Two unequal rooms joined by two doors

The hard box 0 < x < 3, 0 < y < 4 has a thin hard wall at x = 2, open for 0 < y < 1 and 3 < y < 4. Bound the lowest levels of the continuum −∇².

Bounds, including those on the lowest level's shift, are rounded outwards (lower ones down, upper ones up). Gaps, percentages and the shift come from the printed numbers.

Without the wall, the first levels are 25π²/144 = 1.713 and 13π²/36 = 3.564. With the doors shut, the first is 5π²/16 = 3.084251. At energy E, the mode sin qy with q = mπ/4 has κ = √(q² − E), and with unit value at the wall and zero at both ends, its slope drops there by D = κ(coth 2κ + coth κ).

Weinstein's method lowers the levels by relaxing ψ = 0 on the wall to the single condition ∫gψ dy = 0. Take g = 3 on (1, 1.25), 2 on (1.25, 2.75) and 3 on (2.75, 3), so that G = ∫g sin qy dy = [3 cos(q) − cos(5q/4) + cos(11q/4) − 3 cos(3q)]/q. At E = 2.99:

m | κ | D | G | G²/D ≤
1 | 1.540503i | −25.349 | 3.9871 | −0.6271
3 | 1.6005 | 3.342 | −0.9681 | 0.2805
5 | 3.526 | 7.058 | −1.180 | 0.1973
7 | 5.219 | 10.44 | 0.469 | 0.0211
9 | 6.854 | 13.71 | 0.8355 | 0.0510
11 | 8.465 | 16.93 | −0.446 | 0.0118
13 | 10.063 | 20.13 | −0.608 | 0.0184
15 | 11.653 | 23.31 | 0.454 | 0.0089
17 | 13.24 | 26.48 | 0.401 | 0.0061
19 | 14.82 | 29.64 | −0.416 | 0.0059

The modes that the table skips have G = 0. The later terms add at most 0.0115, for a total of at most −0.0146. A negative total means that the constraint removes the one level below E, so λ₁ ≥ 2.99. From above, let ψ solve −∇²ψ = Eψ in each room. Across the doors it is piecewise linear, with 0 at the ends and 1 at 0.5 and 1 at 3.5. Its transform is F = [4 sin(q/2) − 2 sin(q) − 2 sin(3q) + 4 sin(7q/2)]/q². At E = 3.04:

m | κ | D | F | F²D ≤
1 | 1.556647i | −54.971 | 0.37779 | −7.845
3 | 1.5848 | 3.314 | 0.8218 | 2.239
5 | 3.519 | 7.044 | 0.6627 | 3.094
7 | 5.214 | 10.428 | 0.19486 | 0.396
9 | 6.850 | 13.70 | −0.118 | 0.191
11 | 8.462 | 16.92 | −0.137 | 0.318
13 | 10.06 | 20.12 | −0.044 | 0.039
15 | 11.65 | 23.30 | −0.002 | 0.001
17 | 13.237 | 26.47 | 0.001 | 0.001
19 | 14.82 | 29.64 | 0.0205 | 0.013

The modes that the table skips have F = 0. The later terms add at most 0.132, for a total of at most −1.421. This has the sign of ∫|∇ψ|² − Eψ², so λ₁ ≤ 3.04. With several functions of each kind the sums become matrices, whose negative eigenvalues count the levels. The first row below starts afresh, with a constant g on each piece of wall and a single hat function in each door, and later rows subdivide these, most finely near the wall's tips.

functions g, ψ | λ₁ | λ₂ | λ₃ | λ₄ | λ₁'s gap/shift | time
1, 2 | 2.981 to 3.031 | 3.56 to 4.74 | 6.45 to 7.53 | 6.85 to 9.49 | 60% | 80 ms
6, 4 | 2.992 to 3.013 | 4.615 to 4.686 | 7.20 to 7.40 | 8.80 to 9.22 | 25% | 80 ms
10, 10 | 2.9981 to 3.0033 | 4.637 to 4.656 | 7.271 to 7.320 | 8.941 to 9.040 | 6.2% | 0.1 s
20, 24 | 3.00034 to 3.00074 | 4.646 to 4.648 | 7.293 to 7.298 | 8.983 to 8.993 | 0.48% | 0.2 s

The shift of λ₁ from the shut room is 0.08351 to 0.08392, and the table divides by the first. That is 6.1% of what removing the wall would give, with 50% of it open.